Bounds on the magnetization curve of the spin-1/2 Heisenberg antiferromagnet on a modulated square lattice, J = (1, 2/3, 3/4)

Spins 1/2 sit on an infinite square lattice with a periodic pattern of couplings. Its 2D cell has eight sites (A1, A2, B1 to B4, C1, C2), and B1(0,−1) is B1 shifted by (0,−1) cells. Each cell's 16 bonds form three symmetry classes:
class 1, J₁ = 1: A1–B3, A1–B4, A2–B1(0,−1), A2–B2 (making three-site paths)
class 2, J₂ = 2/3: B1–C1, B1–C2, B2–C1, B2–C2(1,−1), B3–C1, B3–C2(0,−1), B4–C1(−1,0), B4–C2 (making a connected net)
class 3, J₃ = 3/4: A1–B1, A1–B2(−1,0), A2–B3, A2–B4(1,−1) (making three-site paths)
H = Σ J Sᵢ·Sⱼ − h Σ Sᶻᵢ counts each bond once, with ħ = 1. Bound the ground-state energy per site e at every h ≥ 0, and the field h* at which all spins become polarized.

Decimal bounds and ranges are rounded outwards (lower ends down, upper ends up). Gaps and the trial energy's size come from the rounded bounds.

Let c₁, c₂, c₃ be the mean of ⟨S·S⟩ over each class, and m that of ⟨Sᶻ⟩, which by site letter is m = (1/4)m(A) + (1/2)m(B) + (1/4)m(C). Then e = (1/2)c₁ + (2/3)c₂ + (3/8)c₃ − hm. A piece with total spin T has Tᶻ ≤ T, so any rising line under its levels, plotted against T, is an operator inequality in Tᶻ. Averaged over the piece's symmetry copies, it holds for these means in any state. S₁, S₂, … are a piece's spins as listed, and a sum of spins shares its letter with its quantum number.

The bond A1–B3 has levels −3/4, 1/4 at T = 0, 1, so c₁ ≥ max[−3/4, m(A) + m(B) − 3/4].
The bond B1–C1 likewise gives c₂ ≥ max[−3/4, m(B) + m(C) − 3/4].
The bond A1–B1 likewise gives c₃ ≥ max[−3/4, m(A) + m(B) − 3/4].
(a) On the square {A1, C1, B1, B3} (opposite corners first), K = S₁+S₂, L = S₃+S₄ and T = K+L give K·L = (1/2)T(T+1) − (1/2)L(L+1) − (1/2)K(K+1). Its lowest level for each T is −2, −1, 1 at T = 0, 1, 2, and Tᶻ averages to m(A) + 2m(B) + m(C). So
  c₁ + 2c₂ + c₃ ≥ max[−2, m(A) + 2m(B) + m(C) − 2, 2m(A) + 4m(B) + 2m(C) − 3].
(b) On the four-arm star {A1, B1, B3, B4, B2(−1,0)}, K = S₂+S₃+S₄+S₅ and T = S₁+K give S₁·K = (1/2)T(T+1) − (1/2)K(K+1) − 3/8. Its lowest level for each T is −1, −3/2, 1 at T = 1/2, 3/2, 5/2, and Tᶻ averages to m(A) + 4m(B). So
  2c₁ + 2c₃ ≥ max[−3/2, (5/2)m(A) + 10m(B) − 21/4].
(c) The four-arm star {C1, B1, B2, B3, B4(1,0)} has the levels of (b), and Tᶻ averages to 4m(B) + m(C). So
  4c₂ ≥ max[−3/2, 10m(B) + (5/2)m(C) − 21/4].
(d) On the two-arm star {A1, B3, B4}, K = S₂+S₃ and T = S₁+K give S₁·K = (1/2)T(T+1) − (1/2)K(K+1) − 3/8. Its lowest level for each T is −1, 1/2 at T = 1/2, 3/2, and Tᶻ averages to m(A) + 2m(B). So
  2c₁ ≥ max[−1, (3/2)m(A) + 3m(B) − 7/4].

Minimizing e under these, with c₁ ≤ 1/4, c₂ ≤ 1/4, c₃ ≤ 1/4, |m(A)| ≤ 1/2, |m(B)| ≤ 1/2 and |m(C)| ≤ 1/2, gives a broken line:
h | optimal c₁, c₂, c₃ | optimal m(A), m(B), m(C) | e ≥
0 to 4/3 | −1/2, −3/8, −1/4 | 1/4, −1/8, 1/2 | −19/32 − (1/8)h
4/3 to 19/12 | −1/2, −1/4, −1/4 | 1/4, 0, 1/2 | −49/96 − (3/16)h
19/12 to 8/3 | −3/8, −1/8, −3/8 | 1/12, 7/24, 1/3 | −79/192 − (1/4)h
8/3 to 79/24 | −3/8, 1/24, −3/8 | 1/12, 7/24, 1/2 | −173/576 − (7/24)h
above 79/24 | 1/4, 1/4, 1/4 | 1/2, 1/2, 1/2 | 37/96 − (1/2)h
As e is concave in h, and its slope is at least −1/2, only the corners need proof, each by a positive combination of the inequalities:
  h = 0: e = (3/8)(c₁ + c₃) + (2/3)c₂ + (1/8)c₁ ≥ −9/32 − 1/4 − 1/16 = −19/32
  h = 4/3: e = (1/3)(c₁ + 2c₂ + c₃ − m(A) − 2m(B) − m(C)) + (1/24)(c₁ + c₃) + (1/8)c₁ ≥ −2/3 − 1/32 − 1/16 = −73/96
  h = 19/12: e = (1/8)(c₁ − m(A) − m(B)) + (1/8)(c₂ − m(B) − m(C)) + (13/48)(c₁ + 2c₂ + c₃ − m(A) − 2m(B) − m(C)) + (5/48)(c₁ + c₃) ≥ −3/32 − 3/32 − 13/24 − 5/64 = −155/192
  h = 8/3: e = (19/48)(c₁ − m(A) − m(B)) + (2/3)(c₂ − m(B) − m(C)) + (13/48)(c₃ − m(A) − m(B)) + (5/48)(c₁ + c₃) ≥ −19/64 − 1/2 − 13/64 − 5/64 = −69/64
  h = 79/24: e = (5/32)(−m(C)) + (7/24)(c₁ − m(A) − m(B)) + (2/3)(c₂ − m(B) − m(C)) + (3/8)(c₃ − m(A) − m(B)) + (5/96)(4c₁ − 3m(A) − 6m(B)) ≥ −5/64 − 7/32 − 1/2 − 9/32 − 35/192 = −121/96

Trial states give upper bounds. In the cone state the spins have azimuth 0° at A1, 0° at A2, 180° at B1, 180° at B2, 180° at B3, 180° at B4, 0° at C1, 0° at C2 in every cell, and one polar angle θ. So e ≤ −(37/96) sin²θ + (37/96) cos²θ − (1/2)h cos θ, which is least at cos θ = (12/37)h, up to 1.
State 1 has A1, A2, C1 and C2 down and the rest up: c₁ = −1/4, c₂ = −1/4, c₃ = −1/4 and m = 0, so e ≤ −37/96.
State 2 has all spins up: c₁ = 1/4, c₂ = 1/4, c₃ = 1/4 and m = 1/2, so e ≤ 37/96 − (1/2)h.

The pieces are added one at a time below. Gaps are relative to 0.385, the size of the trial energy at h = 0. The last column is what the inequalities allow once e is at most the trial energy, before that is rounded.
h | e ≥ from bonds | with (a) | with (b) | with (c) | with (d) | e ≤ | gap | m over its saturated value
0 | −1.157 | −0.823 | −0.792 | −0.625 | −0.594 | −0.385 (state 1) | 54% | ≤ 0.52
0.5 | −1.157 | −0.823 | −0.792 | −0.672 | −0.657 | −0.405 (cone) | 65% | ≤ 0.62
1 | −1.157 | −0.823 | −0.792 | −0.735 | −0.719 | −0.466 (cone) | 66% | ≤ 0.70
1.5 | −1.157 | −0.865 | −0.803 | −0.797 | −0.792 | −0.567 (cone) | 58% | ≤ 0.78
2 | −1.157 | −0.990 | −0.912 | −0.912 | −0.912 | −0.709 (cone) | 53% | 0.11 to 0.86
2.5 | −1.157 | −1.115 | −1.037 | −1.037 | −1.037 | −0.892 (cone) | 38% | 0.23 to 0.94
3 | −1.240 | −1.240 | −1.183 | −1.183 | −1.176 | −1.115 (cone) | 16% | 0.43 to 1.00

Above h = 79/24 the lower bound equals the polarized state's energy, so h* ≤ 79/24. The cone is lower than that state up to h = 37/12. Small tilts εu, with u = 5, 5, −4, −4, −4, −4, 3, 3 on A1, A2, B1, B2, B3, B4, C1, C2, do better. As Σ(uᵢ − uⱼ)² is 324, 392 and 324 by class, they change a cell's energy by ε²/2 times hΣSᵢuᵢ² − ΣJSᵢSⱼ(uᵢ − uⱼ)² = 66h − 2485/12, which is negative for h < 2485/792. So 3.137 ≤ h* ≤ 3.292.